Casimir bounds for Ni₉ as a wheel of 8 with spokes to alternate sites

All 9 sites are Ni²⁺ (s = 1). H = Σ J Sᵢ·Sⱼ over 12 bonds (model values, cm⁻¹):
J = 4 on 1–2, 1–8, 2–3, 3–4, 4–5, 5–6, 6–7, 7–8
J = −4 on 1–9, 3–9, 5–9, 7–9
Bound E₀, the lowest of its 19,683 energies, by splitting H into solvable pieces.

Bounds are rounded outwards (lower ones down, upper ones up). Gaps, the slack and its shares come from the printed numbers.

If H is a sum of pieces, E₀ is at least the sum of their lowest eigenvalues. S(A) sums the spins on the sites A, so S(A)² = Σ s(s+1) + 2Σ Sᵢ·Sⱼ. Two such spins of sizes a and b, coupled to c (written a ⊗ b → c), have S(A)·S(B) = [c(c+1) − a(a+1) − b(b+1)]/2. Images are under the 8 symmetries generated by (2 8)(3 7)(4 6) and (1 3)(4 8)(5 7).

Minimizing each bond, E₀ ≥ −8×4×1×(1 + 1) − 4×4×1×1 = −80. That would need S₁·S(2,8) = −2×2 = −4, below its minimum −3.

A star is a site with some of its neighbours. A linear program shares the couplings among stars:
  4 S₂·S(1,3) ≥ −4×1×(2 + 1) = −12; likewise S₄·S(3,5), S₆·S(5,7) and S₈·S(1,7)
  −4 S₁·S₉ ≥ −4×1×1 = −4; likewise S₃·S₉, S₅·S₉ and S₇·S₉
So E₀ ≥ −4×12 − 4×4 = −64. Bicliques such as S(1,3)·S(2,9) gain nothing.

Any state's mean energy bounds E₀ from above. A collinear state with 2, 4, 6, 8 down satisfies every bond and gives −12×4 = −48. In a coupled state Sᵢ acts as gᵢS(A) (projection theorem), with g = 1 at first. Joining A to B adds the energy K times the product S(A)·S(B), where K = Σ J gᵢgⱼ over the bonds between them:
  Align S(1,3,9) to 3: g = 1/3, inner bonds −2×4×1 = −8.
  Align S(4,6) to 2: g = 1/2.
  S(1,3,9) with S₂, 3 ⊗ 1 → 2: product (6 − 12 − 2)/2 = −4, K = 2×4×(1/3) = 8/3, energy −32/3; g scales by (12 − 4)/6 = 4/3 and −1/3.
  S(1,2,3,9) with S₇, 2 ⊗ 1 → 3: product (12 − 6 − 2)/2 = 2, K = −4×(4/9) = −16/9, energy −32/9; g scales by (6 + 2)/12 = 2/3 and 1/3.
  S(1,2,3,7,9) with S₈, 3 ⊗ 1 → 2: product (6 − 12 − 2)/2 = −4, K = 4×(8/27) + 4×(1/3) = 68/27, energy −272/27; g scales by (12 − 4)/6 = 4/3 and −1/3.
  S(1,2,3,7,8,9) with S₅, 2 ⊗ 1 → 3: product (12 − 6 − 2)/2 = 2, K = −4×(32/81) = −128/81, energy −256/81; g scales by (6 + 2)/12 = 2/3 and 1/3.
  S(1,2,3,5,7,8,9) with S(4,6), 3 ⊗ 2 → 1: product (2 − 12 − 6)/2 = −8, K = 4×(64/243)×(1/2) + 2×4×(1/3)×(1/2) + 4×(8/27)×(1/2) = 596/243, energy −4768/243.
So E₀ ≤ −8 − 32/3 − 32/9 − 272/27 − 256/81 − 4768/243 < −55.078, with S = 1.

method | certified E₀ | relative gap to −58.578
12 bonds | ≥ −80.000 | 37%
+ 31 stars | ≥ −64.000 | 9.3%
+ 4 bicliques | ≥ −64.000 | 9.3%
+ mixtures of S(A)², S(B)², S(A)·S(B) (0.1 s) | ≥ −64.000 | 9.3%
SDP, ⟨O†O⟩ ≥ 0 for O linear in the spins (8 moments, <0.1 s) | ≥ −96.001 | 64%
SDP, O quadratic (113 moments, 0.1 s) | ≥ −58.968 | 0.67%
collinear | ≤ −48.000 | 18%
coupled | ≤ −55.078 | 6.0%
diagonalization (blocks ≤ 750, 0.5 s) | −58.579 to −58.578 | 0

Uncertified ⟨Sᵢ·Sⱼ⟩, averaged over images, in the ground state (coupled state in brackets): −1.362 (−1.261) on 1–2, 0.936 (0.920) on 1–9. The last split's slack, −58.578 + 64 = 5.422, divides among its pieces by how far their means in that state (from unrounded correlations) exceed their minima:
piece | mean | minimum | share with images
4 S₂·S(1,3) | −10.9 | −12 | 81%
−4 S₁·S₉ | −3.745 | −4 | 19%

Diagonalization finds S = 1 for the ground state. It puts other total spins, led by 2, above −55.333, so at least 3.245 cm⁻¹ higher.